Ising model on the tetragonal lattice of chains, with J₁, J₂, J₃′, J₄, J₅ and h

The infinite tetragonal lattice of chains consists of the integer points (x, y, z), with metric R² = 3x² + 3y² + z². Each site has a spin σ = ±1, and H = Σ J σᵢσⱼ − Σ h σᵢ, counting each pair once, with couplings labelled by symmetry class.

class | R² | example | pairs per site
1 | 1 | (0,0,0) to (0,0,1) | 1
2 | 3 | (0,0,0) to (1,0,0) | 2
3′ | 4 | (0,0,0) to (0,0,2), Δz = ±2 | 1
4 | 6 | (0,0,0) to (1,1,0) | 2
5 | 7 | (0,0,0) to (1,0,2), Δz = ±2 | 4

Bound the ground-state energy per site, E₀, for (J₁, J₂, J₃′, J₄, J₅, h) = (3, 1, 1, 1, −1, 2), (4, −1, 1, −1, 1, 17), (6, 1, −1, 1, 1, 25), (3, −1, 1, 1, 1, 3), (8, 1, 4, 4, −3, 11) and (20, 2, 12, 9, −3, 73).

With spatial averages M = ⟨σ⟩ and C = ⟨σᵢσⱼ⟩, the energy per site is E = J₁C₁ + 2J₂C₂ + J₃′C₃′ + 2J₄C₄ + 4J₅C₅ − hM. An inequality that holds in every state of a small cluster can be averaged over all the cluster's symmetry images. That makes it a linear constraint on these moments in any configuration, periodic or not. Below, a, b, c, … are the values on a cluster's sites, in order, and brackets give the classes of their pairs. Each step adds a constraint that the last optimum violates, and minimizes E again. The steps were picked from a wider search, with the final certificate known.

For (3, 1, 1, 1, −1, 2), E = −2M + 3C₁ + 2C₂ + C₃′ + 2C₄ − 4C₅. Term by term, E ≥ −14 at the moments (M, C₁, C₂, C₃′, C₄, C₅) = (1, −1, −1, −1, −1, 1).
On the pair a (0,0,0), b (1,0,0) [in class 2], L₁ = ⟨(1−a)(1−b)⟩ = 1 − 2M + C₂ ≥ 0. It was −2 at the last optimum; now linear programming gives E ≥ −12 at (0, −1, −1, −1, −1, 1).
On the triangle a (1,0,0), b (0,1,0), c (0,0,2) [ab in class 4; ac, bc in 5], ⟨(a+b−c)²⟩ = 3 + 2C₄ − 4C₅ ≥ 1, as the sum is odd, so L₂ = 1 + C₄ − 2C₅ ≥ 0. It was −2; now E ≥ −8 at (0, −1, −1, −1, −1, 0).
On (0,0,0), (0,0,1), (0,0,2) [ab, bc in 1; ac in 3′], (a+b+c)² ≥ 1 gives L₃ = 1 + 2C₁ + C₃′ ≥ 0. It was −2; now E ≥ −6 at (0, −1, −1, 1, −1, 0).
On (0,0,0), (1,0,0), (0,0,2) [ab in 2; ac in 3′; bc in 5], (a+b−c)² ≥ 1 gives L₄ = 1 + C₂ − C₃′ − C₅ ≥ 0. It was −1; now E ≥ −11/2 at (0, −1/2, −1, 0, −1, 0).
On (0,0,0), (1,0,0), (0,1,0) [ab, ac in 2; bc in 4], (a+b+c)² ≥ 1 gives L₅ = 1 + 2C₂ + C₄ ≥ 0. It was −2; now E ≥ −5 at (1/2, −1, 0, 1, −1, 0).
The certificate is E + 5 = L₁ + (7/4)L₂ + (3/2)L₃ + (1/2)L₄ + (1/4)L₅, in which no term is negative. From above, a search of periodic cells suggests σ = −1 only where 2x + 2y + z ≡ 0, 1 mod 4 (4-site cell). Per cell 2 of 4, 8 of 8, 4 of 4, 0 of 8 and 0 of 16 pairs are antiparallel, and the moments are (0, 0, −1, −1, 1, 1), so E₀ = −5.
Relative to the ordering energy (a uniformly random configuration’s energy minus this one’s), 5, the gap went 180%, 140%, 60%, 20%, 10%, 0, and dropping one constraint reopens it to 40% (L₁), 70% (L₂), 60% (L₃), 20% (L₄) or 10% (L₅). The simpler choice of σ = −1 only where y + z ≡ 0 mod 2 (2-site cell) has moments (0, −1, 0, 1, −1, 0), so the certificate's nonzero term is L₁ = 1, and it lies 1 above the lower bound.

For (4, −1, 1, −1, 1, 17), E = −17M + 4C₁ − 2C₂ + C₃′ − 2C₄ + 4C₅. With L₁ to L₅, E ≥ −28 at (1, −1, 1, 1, 1, −1).
On (0,0,0), (1,0,2) [in class 5], L₆ = ⟨(1−a)(1−b)⟩ = 1 − 2M + C₅ ≥ 0. It was −2; now E ≥ −20 at (1, −1, 1, 1, 1, 1).
On (0,0,0), (0,0,1) [in class 1], L₇ = ⟨(1−a)(1−b)⟩ = 1 − 2M + C₁ ≥ 0. It was −2; now E ≥ −14 at (1, 1, 1, −1, 1, 1).
On (0,0,0), (0,0,2) [in class 3′], L₈ = ⟨(1−a)(1−b)⟩ = 1 − 2M + C₃′ ≥ 0. It was −2; now E ≥ −38/3 at (1/3, −1/3, 1, −1/3, 1, −1/3).
The certificate is E + 38/3 = (1/6)L₃ + 4L₆ + (11/3)L₇ + (5/6)L₈ + 2(1 − C₂) + 2(1 − C₄). Take σ = −1 only where z ≡ 0 mod 3 (3-site cell). Per cell 2 of 3, 0 of 6, 2 of 3, 0 of 6 and 8 of 12 pairs are antiparallel, which matches the optimum, so E₀ = −38/3.
Relative to the ordering energy, 38/3, the gap went 121%, 58%, 11%, 0, and dropping one constraint reopens it to 2.6% (L₃), 58% (L₆), 58% (L₇) or 11% (L₈). For general couplings the multipliers are (2J₁ + 2J₃′ + 8J₅ − h)/6 on L₃, 4J₅ on L₆, (J₁ − 2J₃′ − 8J₅ + h)/3 on L₇, (4J₃′ + h − 2J₁ − 8J₅)/6 on L₈, −2J₂ on (1 − C₂) and −2J₄ on (1 − C₄). Varying h alone, the proof holds for 12 ≤ h ≤ 18. Above 18 the structure is beaten by σ = +1 everywhere, with moments (1, 1, 1, 1, 1, 1).

For (6, 1, −1, 1, 1, 25), E = −25M + 6C₁ + 2C₂ − C₃′ + 2C₄ + 4C₅. With L₁ to L₈, E ≥ −31/2 at (1/2, 0, 0, 1, −1, 0).
On (0,0,0), (1,1,0) [in class 4], L₉ = ⟨(1−a)(1−b)⟩ = 1 − 2M + C₄ ≥ 0. It was −1; now E ≥ −14 at (1/3, −1/3, −1/3, 1, −1/3, −1/3).
On the tetrahedron a (0,0,0), b (1,1,0), c (1,0,2), d (0,1,2) [ab, cd in 4; ac, ad, bc, bd in 5], ⟨(a+b+c+d−1)²⟩ = 5 − 8M + 4C₄ + 8C₅ ≥ 1, so L₁₀ = 1 − 2M + C₄ + 2C₅ ≥ 0. It was −2/3; now E ≥ −27/2 at (1/2, 0, 0, 1, 0, 0).
The certificate is E + 27/2 = 2L₁ + (5/2)L₆ + 6L₇ + (5/4)L₉ + (3/4)L₁₀ + (1 − C₃′). Take σ = −1 only at (0,0,0), with periods (0,0,2), (1,1,1), (1,−1,1) (4-site cell). Per cell 2 of 4, 4 of 8, 0 of 4, 4 of 8 and 8 of 16 pairs are antiparallel, which matches the optimum, so E₀ = −27/2.
Relative to the ordering energy, 27/2, the gap went 15%, 3.7%, 0, and dropping one constraint reopens it to 3.7% (L₁), 19% (L₆), 78% (L₇), 6.2% (L₉) or 3.7% (L₁₀). As C₄ = −L₆ + (1/2)L₉ + (1/2)L₁₀, any configuration within ε of E₀ has −(2/5)ε ≤ C₄ ≤ (2/3)ε.

For (3, −1, 1, 1, 1, 3), E = −3M + 3C₁ − 2C₂ + C₃′ + 2C₄ + 4C₅. With L₁ to L₁₀, E ≥ −7 at (−1, −1, 1, 1, −1, −1).
On the sites of L₂, (a+b+c)² ≥ 1 gives L₁₁ = 1 + C₄ + 2C₅ ≥ 0. It was −2; now E ≥ −6 at (0, −1, 1, 1, −1, 0).
On the sites of L₅, (b+c−a)² ≥ 1 gives L₁₂ = 1 − 2C₂ + C₄ ≥ 0. It was −2, but (0, −1, 1, 1, 1, −1) still reaches −6.
On the sites of L₄, (b+c−a)² ≥ 1 gives L₁₃ = 1 − C₂ − C₃′ + C₅ ≥ 0. It was −2; now E ≥ −5 at (0, 0, 1, −1, 1, −1).
The certificate is E + 5 = (3/2)L₃ + (3/2)L₁₀ + (1/4)L₁₁ + (1/4)L₁₂ + (1/2)L₁₃ + (1 − C₂). Take σ = −1 only where z ≡ 0, 1 mod 4 (4-site cell). Per cell 2 of 4, 0 of 8, 4 of 4, 0 of 8 and 16 of 16 pairs are antiparallel, which matches the optimum, so E₀ = −5.
Relative to the ordering energy, 5, the gap went 40%, 20%, 20%, 0, and dropping one constraint reopens it to 60% (L₃), 5.0% (L₁₀), 10% (L₁₂) or 20% (L₁₃). Dropping just L₁₁ costs nothing. For general couplings the multipliers are J₁/2 on L₃, h/2 on L₁₀, (2J₃′ + 8J₅ − J₁ − 2h)/4 on L₁₁, (J₁ − 2J₃′ + 8J₄ − 8J₅)/4 on L₁₂, (J₁ − 2J₃′)/2 on L₁₃ and 2J₃′ + 4J₅ − J₁ − 2J₂ − 4J₄ on (1 − C₂). Varying h alone, the proof holds for 0 ≤ h ≤ 7/2.

For (8, 1, 4, 4, −3, 11), E = −11M + 8C₁ + 2C₂ + 4C₃′ + 8C₄ − 12C₅. With L₁ to L₁₃, E ≥ −15 at (1/3, −1/3, −1/3, −1/3, −1/3, 1/3).
On the square a (0,0,0), b (1,0,0), c (0,1,0), d (1,1,0) [ab, ac, bd, cd in 2; ad, bc in 4], ⟨(a+b+c+d−1)²⟩ = 5 − 8M + 8C₂ + 4C₄ ≥ 1, so L₁₄ = 1 − 2M + 2C₂ + C₄ ≥ 0. It was −2/3; now E ≥ −43/3 at (1/3, −1/3, 0, −1/3, −1/3, 1/3).
On a (0,0,0), b (1,0,0), c (0,0,1), d (1,0,1), e (0,0,2), add these lines, whose means follow the arrows:
  2b − d − 3(a + c + e) → −8M
  3(ac + ce) → 6C₁
  cd − 2ab → −C₂
  3ae → 3C₃′
  −2be → −2C₅
  ad + de − 2bc → 0, in a further class 3, with R² = 4
Over 2⁵ states the least sum is −6, so L₁₅ = 6 − 8M + 6C₁ − C₂ + 3C₃′ − 2C₅ ≥ 0. It was −1/3; now E ≥ −141/10 at (3/10, −2/5, 0, −1/5, −2/5, 3/10).
On a (0,0,−1), b (0,−1,0), c (−1,0,0), d (0,0,0), e (1,0,0), f (0,1,0), g (0,0,1), k (0,0,2), add:
  −(b + c + e + f) − 2(d + g) − 4a → −12M
  4(dg + gk) + 2ad → 10C₁
  −(bd + cd + de + df) → −4C₂
  4dk + 2ag → 6C₃′
  bc + be + cf + ef → 4C₄
  −2(bk + ck + ek + fk) → −8C₅
  ab + ac + ae + af − (bg + cg + eg + fg) → 0, in class 3
Over 2⁸ states the least sum is −12, so L₁₆ = 6 − 6M + 5C₁ − 2C₂ + 3C₃′ + 2C₄ − 4C₅ ≥ 0. It was −2/5; now E ≥ −55/4 at (1/4, −1/2, 0, 0, −1/2, 1/4).
The certificate is E + 55/4 = (17/4)L₂ + (11/8)L₃ + (7/8)L₇ + (1/8)L₉ + (15/8)L₁₄ + (7/8)L₁₆. Take σ = −1 only at (0,0,0), (1,0,0), (0,1,1), (1,0,2), (1,1,2), (0,0,3), with periods (2,0,0), (0,2,0), (1,1,4) (16-site cell). Per cell 12 of 16, 16 of 32, 8 of 16, 24 of 32 and 24 of 64 pairs are antiparallel, which matches the optimum, so E₀ = −55/4.
Relative to the ordering energy, 55/4, the gap went 9.1%, 4.2%, 2.5%, 0, and dropping one constraint reopens it to 45% (L₂), 8.3% (L₃), 2.5% (L₇), 0.20% (L₉), 9.1% (L₁₄) or 2.5% (L₁₆). The simpler choice of σ = −1 only where x + 3y + 2z ≡ 0, 1 mod 6 (6-site cell) has moments (1/3, −1/3, 0, −1/3, −1/3, 1/6), so the certificate's nonzero term is L₂ = 1/3, and it lies (17/4)·(1/3) = 17/12 above the lower bound.

For (20, 2, 12, 9, −3, 73), E = −73M + 20C₁ + 4C₂ + 12C₃′ + 18C₄ − 12C₅. With L₁ to L₁₆, E ≥ −44 at (2/5, −1/5, 0, −1/5, −1/5, 2/5).
On a (0,0,0), b (1,0,0), c (0,1,0), d (1,1,0), e (0,0,1), f (1,0,1), g (0,1,1), k (1,1,1), l (0,0,2), m (1,0,2), o (0,1,2), p (1,1,2), add:
  −2(a + b + c + d + l + m + o + p) − 8(e + f + g + k) → −48M
  3(ae + bf + cg + dk + el + fm + go + kp) → 24C₁
  3(ef + eg + fk + gk) − (ab + ac + bd + cd + lm + lo + mp + op) → 4C₂
  3(al + bm + co + dp) → 12C₃′
  2(ad + bc + ek + fg + lp + mo) → 12C₄
  −3(am + ao + bl + bp + cl + cp + dm + do) → −24C₅
Over 2¹² states the least sum is −36, so L₁₇ = 9 − 12M + 6C₁ + C₂ + 3C₃′ + 3C₄ − 6C₅ ≥ 0. It was −3/5; now E ≥ −43 at (1/3, −1/3, 0, −1/3, −1/3, 1/6).
The certificate is E + 43 = (15/2)L₇ + (11/2)L₈ + (31/3)L₉ + (5/3)L₁₄ + (1/2)L₁₆ + (5/3)L₁₇. Take σ = −1 only where x + 3y + 2z ≡ 0, 1 mod 6 (6-site cell). Per cell 4 of 6, 6 of 12, 4 of 6, 8 of 12 and 10 of 24 pairs are antiparallel, which matches the optimum, so E₀ = −43.
Relative to the ordering energy, 43, the gap went 2.3%, 0, and dropping one constraint reopens it to 3.5% (L₇), 10% (L₈), 11% (L₉), 1.6% (L₁₄) or 2.3% (L₁₇). Dropping just L₁₆ costs nothing. For general couplings the multipliers are (4J₁ − 2J₃′ − 4J₄ + 16J₅ + h)/6 on L₇, (4J₃′ + 4J₅ + h − 2J₁ − 4J₄)/6 on L₈, (10J₄ + 2h − 4J₁ − 9J₂ − 4J₃′ − J₅)/9 on L₉, (4J₁ + 9J₂ + 4J₃′ + 8J₄ + 19J₅ − 2h)/9 on L₁₄, (2J₁ + 2J₃′ + 4J₄ + 8J₅ − h)/6 on L₁₆ and (h − 2J₁ − 2J₃′ − 4J₄ − 14J₅)/9 on L₁₇. Varying h alone, the proof holds for 58 ≤ h ≤ 76. Above 76 the structure is beaten by σ = −1 only where x + 2y − z ≡ 0 mod 4 (4-site cell), with moments (1/2, 0, 0, 0, 0, 1/2).

The searches whose results were kept took 1 s.